An infinite saturated zigzag polymer of GeH₂, with a cell of 7.7 bohr and model ions

The chain runs along x with period a = 7.7 bohr, and each cell holds Ge at (0, 1.25, 0), (1/2, −1.25, 0) and H at (0, 3, 2.35), (0, 3, −2.35), (1/2, −3, 2.35), (1/2, −3, −2.35), given as (x/a, y, z) with y and z in bohr. The atoms are clamped model ions, with Z = 4, r_c = 0.95 for Ge, and Z = 1, r_c = 0 for H (a bare nucleus). They repel as point charges, and attract an electron by −Z[erf(2r/r_c + 2) + erf(2r/r_c − 2)]/2r. Electrons, N = 12 per cell, move in all of three-dimensional space with kinetic energy p²/2 and repulsion 1/r (atomic units). Bound the ground-state energy per cell, e, in the limit of long periodic supercells.

Bounds are rounded outwards (lower ones down, upper ones up). Gaps and percentages come from the printed numbers.

From below. Replace the repulsion by erf(r/s)/r with s = 1.8, which is smaller and has a positive Fourier transform. Its energy then lies above its tangent at any reference charge (Onsager). Neutralize each ion by Gaussian clouds ∝ exp(−r²/w²), with the charges Ge 4 (w = 2); H 0.6 (w = 0.72) + 0.4 (w = 1.5). The electrons become independent, and a cloud of charge q adds q erf(r/√(w² + s²))/r to its ion's potential, which makes it short-ranged:

r | 0.5 | 1 | 2 | 3 | 5
Ge | 0.94 | −0.63 | −0.58 | −0.15 | −0.0069
H | −1.5 | −0.50 | −0.089 | −0.015 | −0.00024

The constants per cell are −N/(s√π) = −3.761 for the electrons' self-energy, −6.350 for the clouds', and 1.228 from the leftover repulsions Σqq′ erfc(d/√(w² + w′² + s²))/d between sites at distance d. They come from these pairs, at unrounded d:

pair | d | number per cell | energy
Ge–H | 2.930 | 4 | 0.838
Ge–Ge | 4.590 | 2 | 0.368
H–H | 4.700 | 2 | 0.003
Ge–H | 6.197 | 8 | 0.014
others | – | – | 0.005

Neumann walls can only lower the levels, so cut space at a centred tube of cross-section 14 × 13. Outside it the potential exceeds −0.0060, so nothing there lies below the Fermi level, −0.150. Each screened ion's potential is negative from the walls on, so adding its mirror images lowers the potential inside and makes it periodic. Those bands are certified with 4405 cosine and plane waves, where a Schur complement for the others costs 0.33, and on 17 k-points, where concavity in k costs 0.0035. With both allowances they sum to at least −3.941, and the occupied ones, with all but the farthest waves' part of that complement, are:

band | parity | near k = 0 | sampled range | electrons | energy
1 | even in z | −0.517 | −0.517 to −0.464 | 2 | −0.996
2 | even in z | −0.413 | −0.464 to −0.413 | 2 | −0.860
3 | odd in z | −0.289 | −0.289 to −0.270 | 2 | −0.563
4 | odd in z | −0.256 | −0.270 to −0.256 | 2 | −0.520
5 | even in z | −0.216 | −0.231 to −0.216 | 2 | −0.443
6 | even in z | −0.150 | −0.228 to −0.150 | 2 | −0.397
The energies total −3.779. Concavity, the farthest waves and rounding take off another 0.162.

From above. Take Bloch orbitals that vanish on the walls (3893 waves, periodic parts frozen around each of 6 k-points). Confining the electric field to the tube can only raise its energy (Thomson), which bounds the electrostatics by an Ewald sum over mirror images, whose cores only repel. The freezing damps exchange at separation r by no more than a factor 1 − (r/25)², and what lies beyond is negative and dropped.

trial state | kinetic | ions and Hartree ≤ | exchange ≤ | e ≤ | time
unpolarized | 4.808 | −11.295 | −3.273 | −9.76 | 3 s

The lower bound depends on the clouds as follows, each with its own s. The sums list the three constants in the order above, and gaps are relative to the trial state's exchange energy.

clouds | s | constants + bands | e ≥ | gap to −9.76, over 3.273 | time
points (w = 0) | 2.5 | −2.708 − 8.124 + 0.603 − 3.722 | −13.96 | 128% | 25 s
Ge 4 (w = 2); H 1 (w = 1) | 1.8 | −3.761 − 6.371 + 1.199 − 3.909 | −12.85 | 94% | 25 s
Ge 4 (w = 2); H 0.6 (w = 0.72) + 0.4 (w = 1.5) | 1.8 | −3.761 − 6.350 + 1.228 − 3.941 | −12.83 | 94% | 24 s

At fixed clouds, s trades two losses, measured here in the best trial state: the dropped repulsion erfc(r/s)/r, mirror images included, and the energy of the density's fluctuations about its mean.

s | dropped repulsion | fluctuations | constants + bands | e ≥
0.81 | 0.291 | 5.35 | −8.358 − 7.505 + 0.669 − 1.049 | −16.25
1.3 | 0.708 | 2.51 | −5.208 − 6.950 + 0.891 − 2.161 | −13.43
1.8 | 1.28 | 1.38 | −3.761 − 6.350 + 1.228 − 3.941 | −12.83
2.2 | 1.84 | 0.923 | −3.077 − 5.884 + 1.577 − 5.612 | −13.00
2.7 | 2.62 | 0.601 | −2.508 − 5.345 + 2.101 − 7.847 | −13.60

The walls can also be moved in. The spreads are the electrons' uncertified rms y and z.

tube | potential outside ≥ | e ≥ (Neumann) | spread | e ≤ (Dirichlet) | spread
11 × 10 | −0.100 | −12.93 | 2.46, 1.90 | −9.62 | 2.31, 1.80
12 × 11 | −0.041 | −12.88 | 2.43, 1.87 | −9.70 | 2.35, 1.83
14 × 13 | −0.0060 | −12.83 | 2.40, 1.85 | −9.76 | 2.39, 1.87

So −12.83 ≤ e ≤ −9.76, a gap of 0.256 per electron. Per cell it is 94% of the trial exchange energy and 31% of the upper bound's size. Narrowing the tube to 11 × 10 costs 0.10 below and 0.14 above. At s = 1.8 the two losses make up 41.7% and 45.0% of the gap, and the band sum's allowances 10.9%, which leaves 2.4% for the rest.